A moment hierarchy for spins 1/2 on a truncated icosahedron

All 60 sites have spin s = 1/2. H = Σ J Sᵢ·Sⱼ over 90 bonds:
J = 1 on the path 10–11–…–14, the path 26–27–…–30, 1–2, 1–9, 2–7, 3–4, 3–18, 4–20, 5–6, 5–23, 6–25, 7–8, 8–9, 10–14, 15–16, 15–41, 16–17, 17–40, 18–19, 19–20, 21–22, 21–36, 22–34, 23–24, 24–25, 26–30, 31–32, 31–49, 32–33, 33–50, 34–35, 35–36, 37–38, 37–54, 38–39, 39–55, 40–41, 42–43, 42–56, 43–44, 44–57, 45–46, 45–60, 46–47, 47–48, 48–60, 49–50, 51–52, 51–59, 52–53, 53–58, 54–55, 56–57, 58–59
J = −1 on 1–16, 2–3, 4–5, 6–7, 8–27, 9–10, 11–28, 12–46, 13–43, 14–15, 17–18, 19–38, 20–21, 22–23, 24–32, 25–26, 29–47, 30–31, 33–34, 35–52, 36–37, 39–40, 41–42, 44–45, 48–49, 50–51, 53–54, 55–56, 57–58, 59–60
It has 1.2×10¹⁸ states and 120 site symmetries. Enclose its ground-state energy E₀.

Bounds are rounded outwards (lower ones down, upper ones up), and μ is rounded up. Gaps and percentages come from the printed bounds.

Luttinger–Tisza. The matrix J has det(x − J) = x⁴(x + 2)⁴(x + 1)⁴(x − 1)⁵(x² − 5)³(x² + x − 3)⁵(x² − x − 1)³(x² − 3x + 1)³(x³ − 6x − 1)⁵. Its lowest eigenvalue is about −2.3615 (5-fold), so J + μ ⪰ 0 for μ = 2.362. Then H + ½Σ μSᵢ² is a sum of squares, and E₀ ≥ −½Σ μ s(s+1) = −½(60×2.362×0.75) ≥ −53.145. With s² instead, unentangled states have ⟨H⟩ ≥ −17.715.

Or split H into solvable pieces and their symmetry images, and add up the minima. S(A) sums the spins on the sites A:
  0.5 S₁·S(2,9) ≥ −0.5×(1/2)×(1 + 1) = −0.5 [60 images]
  −S₁·S₁₆ ≥ −(1/2)×(1/2) = −0.25 [30 images]
Pairs in several pieces get their full J: 2×0.5 = 1 on 1–2 (and pairs equivalent by symmetry). So E₀ ≥ −60×0.5 − 30×0.25 = −37.5. Luttinger–Tisza's optimum would make −S₁·S₁₆ ≈ −0.63, below its minimum.

Matrix-product states of spin 0 keeping 10, 30, 100 and 300 multiplets (170 s) certify E₀ ≤ −24.584, −25.213, −25.579 and −25.757. From below, minimize ⟨H⟩ over moments that obey ⟨O†O⟩ ≥ 0 for O in a growing span of operators, and two commutator conditions that any ground state meets. Quadratics are Sᵢ·Sⱼ, Sᵢ×Sⱼ and the symmetric traceless tensors SᵢᵃSⱼᵇ. Gaps are relative to the best trial energy, −25.757:
  the identity and the 60 spins, which is Luttinger–Tisza with the best μ (23 moments, <0.1 s): E₀ ≥ −53.134, gap 106%
  + quadratics on the 90 bonds (158 moments, 0.3 s): E₀ ≥ −30.857, gap 20%
  + quadratics on 270 pairs within distance 2 (957 moments, 7 s): E₀ ≥ −28.561, gap 11%
  + ⟨[H, Sᵢ·Sⱼ×Sₖ]⟩ = 0 on connected sites (957 moments, 6 s): E₀ ≥ −28.540, gap 11%
  + ⟨[O†, [H, O]]⟩ ≥ 0 on bonds (957 moments, 6 s): E₀ ≥ −28.496, gap 11%
  + Sᵢ(Sⱼ·Sₖ) and Sᵢ·Sⱼ×Sₖ on connected sites (3095 moments, 46 s): E₀ ≥ −27.180, gap 5.5%
So −0.4530 ≤ E₀/60 ≤ −0.4292. Entanglement gains at least −17.715 + 25.757 = 8.042, and the enclosure's width, 1.423, is 18% of that.

The quadratics gain 24.573 in reaching −28.561. That bound falls to −29.143 (2% of the gain lost) without Sᵢ·Sⱼ, falls to −29.217 (3% of the gain lost) without Sᵢ×Sⱼ and falls to −28.594 (under 1% of the gain lost) without the tensors.

Uncertified mean ⟨Sᵢ·Sⱼ⟩ in the last relaxation (trial state in brackets), for 870 of the 1770 pairs:
  distance 1: −0.365 (−0.355) on 60 pairs like 1–2, 0.175 (0.149) on 30 pairs like 1–16
  distance 2: −0.140 (−0.092) on 120 pairs like 1–3, 0.072 (0.072) on 60 pairs like 1–7
  distance 3: 0.110 (0.030) on 60 pairs like 1–4, 0.039 (0.036) on 120 pairs like 1–6, −0.008 (0.001) on 60 pairs like 1–14
  distance 4: 0.041 (−0.014) on 120 pairs like 1–5
  distance 5: −0.069 (−0.027) on 120 pairs like 1–21
  distance 6: 0.019 (0.017) on 120 pairs like 1–22
The pieces' gap of 46% arises as the trial state's unrounded correlations give 0.5 S₁·S(2,9) ≈ −0.36 against −0.5 and −S₁·S₁₆ ≈ −0.15 against −0.25.

With ⟨H⟩ at most the trial energy, quadratics and commutators certify that in any ground state ⟨Sᵢ·Sⱼ⟩, averaged over the 30 pairs like 1–16, is in [0.079, 0.229], out of [−0.75, 0.25]. Likewise S(S+1) ≤ 125.5, so the total spin is at most 10.